Ground state of 28 particles with the logarithmic repulsion −ln r on a cone

28 identical classical particles lie on the cone z = 2ρ, ρ ≤ 1 (ρ is the distance from the z axis). Each of the 378 pairs adds v = −ln r, with r the straight-line distance. Enclose the lowest energy E₀ over all configurations.

Bounds are rounded outwards (lower ones down, upper ones up). Gaps come from the printed bounds.

The tangent in r² at r = 1.8 gives v ≥ −0.087787 − 0.15433r² (rounded outwards). All points lie in a ball of squared radius 1.5625, so Σ_pairs r² ≤ 1225, and E₀ ≥ −223. A regular 28-gon at ρ = 1 has the distances 0.224, 0.445, 0.661, 0.868, 1.064, 1.247, 1.414, 1.564, 1.693, 1.802, 1.888, 1.95, 1.987, 2. Unrounded, they give v = 1.496, 0.8096, 0.4147, 0.1418, −0.06210, −0.2207, −0.3466, −0.4470, −0.5268, −0.5889, −0.6354, −0.6678, −0.6868, −0.6931, so E₀ ≤ −46.6.

The best of 600 numerical descents (point group C1), with its particles grouped by place on the meridian, and with distances and energies from the unrounded positions:
particles | ρ | z | azimuths φ (°) | nearest r | Σv within
2 | 0 to 0.03 | 0 to 0.05 | 77 222 | 0.059 | 2.83
1 | 0.071 | 0.141 | 257 | 0.131 | 0
2 | 0.168 | 0.335 | 4 151 | 0.278 | 1.14
3 | 0.39 to 0.4 | 0.78 to 0.81 | 77 203 312 | 0.55 to 0.61 | 1.14
20 | 1 | 2 | 0 18 36 54 72 90 108 126 144 162 180 198 216 234 252 270 288 306 324 342 | 0.313 | −29.96
Pairs between rows add 3.87 (1 with 2), 4.21 (1 with 3), 0.89 (1 with 4), −31.77 (1 with 5), 2.56 (2 with 3), 0.82 (2 with 4), −14.95 (2 with 5), 2.85 (3 with 4), −26.66 (3 with 5), −28.13 (4 with 5). The total, verified and rounded up, gives E₀ ≤ −111.16.

Let K(x, x′) = Σ_m K_m(s, s′) cos m(φ − φ′), s being the place on the meridian. If each K_m is a positive semidefinite form in a few functions of s, then Σ_ij K, with i = j included, is a sum of squares. Subtracting it and sharing the one-body terms among the pairs gives E₀ ≥ 378 min [v − 2K(x, x′) + W(x) + W(x′)] with W = −K(x, x)/27. With functions adapted to the trial configuration above, a semidefinite program picks K at sampled positions, and the minimum is then bounded rigorously on small cells that cover all positions. Its dual, the relaxed optimum, is a pair distribution that no configuration need have. The table gives its (uncertified) particle count and mean z in zones cut midway between the rows above. Gaps are relative to 28a|v′(a)| = 28.0, with a = 0.313 the median nearest distance.
functions for m = 0, 1, … | relaxed optimum | lower bound | gap | seconds
5 3 2 1 | 4.42 at ≈0, 0.01 at 0.14, 0.61 at 0.31, 2.27 at 0.78, 20.69 at 1.98 | −135.6 | 87% | 5.9
7 4 3 2 1 1 1 | 3.35 at ≈0, 0.36 at 0.19, 1.76 at 0.39, 2.09 at 0.85, 20.44 at 1.99 | −120.78 | 34% | 5.3
9 7 6 4 3 2 2 1 1 1 | 2.69 at ≈0, 0.32 at 0.16, 2.2 at 0.33, 2.4 at 0.8, 20.39 at 2 | −114.59 | 12% | 6.6
12 10 9 7 6 6 5 4 3 2 2 1 1 1 | 2.22 at ≈0, 1.62 at 0.2, 0.73 at 0.34, 2.98 at 0.71, 20.45 at 1.99 | −112.61 | 5.2% | 19
13 12 11 10 8 8 7 6 5 4 3 3 2 1 1 1 1 | 1.93 at 0.01, 1.63 at 0.16, 1.73 at 0.43, 2.32 at 0.77, 20.39 at 2 | −112.41 | 4.5% | 45

A harmonic costs nothing on a thin ring where its own sum vanishes. On the trial's largest row, the unrounded angles give Σ_ij cos m(φ − φ′) = 4×10⁻⁶, 7×10⁻⁵, 0.0002, 5×10⁻⁸, 2×10⁻⁸, 3×10⁻⁹, 0, 0, 0, 0, 0, 0, 0, 6×10⁻⁸ for m = 1 to 14. Of the best kernel's gap of 1.25 (with shares from unrounded values), 16% is the trial's Σ_ij K, led by m = 0 (15%). Passing from sampled positions to whole cells loses 58%, and the rest is pairs above the minimum.

The number n of particles with z < 1.375 is 8 in the trial and 7.61 in the best kernel's relaxed optimum. Once n is fixed, pairs with two, one or no particles there can have separate minima. For n = 8 a new kernel gives 28 × (−0.28625) + 160 × (−0.28373) + 190 × (−0.30703) ≥ −111.75. One more kernel is made for n = 0 to 7 together and one for n = 9 to 28 together (94 s in all), and each n takes the best bound from any kernel, the earlier ones included:
n | E, at least
0 to 5 | −109.86
6 | −110.70
7 | −111.53
8 | −111.75
9 | −110.82
10 | −109.51
11 to 28 | −108.06
Bounds above −111.16 rule out all but n = 7 and 8 for a ground state. In all, −111.75 ≤ E₀ ≤ −111.16, a gap of 2.1% against the tangent's 399%.